Anticommutators of three-fermion operators for the Hubbard model on a square pyramid

The number of electrons is free. H is the hopping below for each spin, plus U(n↑ − ½)(n↓ − ½) on each site. Enclose the lowest eigenvalue E₀ for
  (a) the hopping (−3c₁†c₂ − 3c₁†c₄ − c₁†c₅ − 3c₂†c₃ − c₂†c₅ − 3c₃†c₄ − c₃†c₅ − c₄†c₅ + h.c.), with U = 8
  (b) the hopping (−4c₁†c₂ − 4c₁†c₄ − c₁†c₅ − 4c₂†c₃ − c₂†c₅ − 4c₃†c₄ − c₃†c₅ − c₄†c₅ + h.c.), with U = 16
  (c) the hopping (−4c₁†c₂ − 4c₁†c₄ − c₁†c₅ − 4c₂†c₃ − c₂†c₅ − 4c₃†c₄ − c₃†c₅ − c₄†c₅ + h.c.), with U = 24

Bounds are rounded outwards (lower ones down, upper ones up). Percentages come from the rounded numbers as printed.

(a) For the annihilator χ of one site and spin, let ζ = 2n − 1 for the opposite spin there. Let η be (U/8)ζχ plus each neighbour's annihilator times a share of that bond's hopping. Then η†η + ηη† is the number r², the sum of the squared coefficients. With A = rχ + η and B = rχ − η, A†A + BB† = 2r(r + K), where K is the site's shares of the bonds plus half its interaction. So K ≥ −r. Take
  at c₁, η = ζc₁ − (3/2)c₂ − (3/2)c₄ − (1/2)c₅, r² = 1 + 9/4 + 9/4 + 1/4 = 23/4
  at c₂, η = ζc₂ − (3/2)c₁ − (3/2)c₃ − (1/2)c₅, r² = 1 + 9/4 + 9/4 + 1/4 = 23/4
  at c₃, η = ζc₃ − (3/2)c₂ − (3/2)c₄ − (1/2)c₅, r² = 1 + 9/4 + 9/4 + 1/4 = 23/4
  at c₄, η = ζc₄ − (3/2)c₁ − (3/2)c₃ − (1/2)c₅, r² = 1 + 9/4 + 9/4 + 1/4 = 23/4
  at c₅, η = ζc₅ − (1/2)c₁ − (1/2)c₂ − (1/2)c₃ − (1/2)c₄, r² = 1 + 1/4 + 1/4 + 1/4 + 1/4 = 2
Each bond's two shares add up to its hopping, so H is the sum of the K over sites and spins, and E₀ ≥ −2(√23/2 + √23/2 + √23/2 + √23/2 + √2) = −2√2 − 4√23 ≥ −22.0118.

For an upper bound, use a product of dimers, between which hopping has mean 0. A dimer with hopping t and repulsions U and U′ has the ground-state energy −√(4t² + (U + U′)²/16), and a lone electron has −U/4. Take the dimers 1–4 and 2–3, and one electron on each remaining site. Then E₀ ≤ −√(36 + 16) − √(36 + 16) − 2 = −2 − 4√13 ≤ −16.4222.

Hence −22.0118 ≤ E₀ ≤ −16.4222, a gap of 87% of the trial energy's depth below the level of separate atoms (at −10). Numerically (uncertified) E₀ ≈ −17.9980, so the lower bound has 72% of the slack.

(b) Take
  at c₁, η = 2ζc₁ − 2c₂ − 2c₄ − (1/2)c₅, r² = 4 + 4 + 4 + 1/4 = 49/4
  at c₂, η = 2ζc₂ − 2c₁ − 2c₃ − (1/2)c₅, r² = 4 + 4 + 4 + 1/4 = 49/4
  at c₃, η = 2ζc₃ − 2c₂ − 2c₄ − (1/2)c₅, r² = 4 + 4 + 4 + 1/4 = 49/4
  at c₄, η = 2ζc₄ − 2c₁ − 2c₃ − (1/2)c₅, r² = 4 + 4 + 4 + 1/4 = 49/4
  at c₅, η = 2ζc₅ − (1/2)c₁ − (1/2)c₂ − (1/2)c₃ − (1/2)c₄, r² = 4 + 1/4 + 1/4 + 1/4 + 1/4 = 5
So E₀ ≥ −2(7/2 + 7/2 + 7/2 + 7/2 + √5) = −28 − 2√5 ≥ −32.4722.

Take the dimers 1–4 and 2–3, and one electron on each remaining site. Then E₀ ≤ −√(64 + 64) − √(64 + 64) − 4 = −4 − 16√2 ≤ −26.6274.

Hence −32.4722 ≤ E₀ ≤ −26.6274, a gap of 88% of the trial energy's depth below the level of separate atoms (at −20). Numerically E₀ ≈ −28.6198, so the lower bound has 66% of the slack.

(c) Take
  at c₁, η = 3ζc₁ − 2c₂ − 2c₄ − (1/2)c₅, r² = 9 + 4 + 4 + 1/4 = 69/4
  at c₂, η = 3ζc₂ − 2c₁ − 2c₃ − (1/2)c₅, r² = 9 + 4 + 4 + 1/4 = 69/4
  at c₃, η = 3ζc₃ − 2c₂ − 2c₄ − (1/2)c₅, r² = 9 + 4 + 4 + 1/4 = 69/4
  at c₄, η = 3ζc₄ − 2c₁ − 2c₃ − (1/2)c₅, r² = 9 + 4 + 4 + 1/4 = 69/4
  at c₅, η = 3ζc₅ − (1/2)c₁ − (1/2)c₂ − (1/2)c₃ − (1/2)c₄, r² = 9 + 1/4 + 1/4 + 1/4 + 1/4 = 10
So E₀ ≥ −2(√69/2 + √69/2 + √69/2 + √69/2 + √10) = −2√10 − 4√69 ≥ −39.5511.

Take the dimers 1–4 and 2–3, and one electron on each remaining site. Then E₀ ≤ −√(64 + 144) − √(64 + 144) − 6 = −6 − 8√13 ≤ −34.8444.

Hence −39.5511 ≤ E₀ ≤ −34.8444, a gap of 97% of the trial energy's depth below the level of separate atoms (at −30). Numerically E₀ ≈ −36.6919, so the lower bound has 61% of the slack.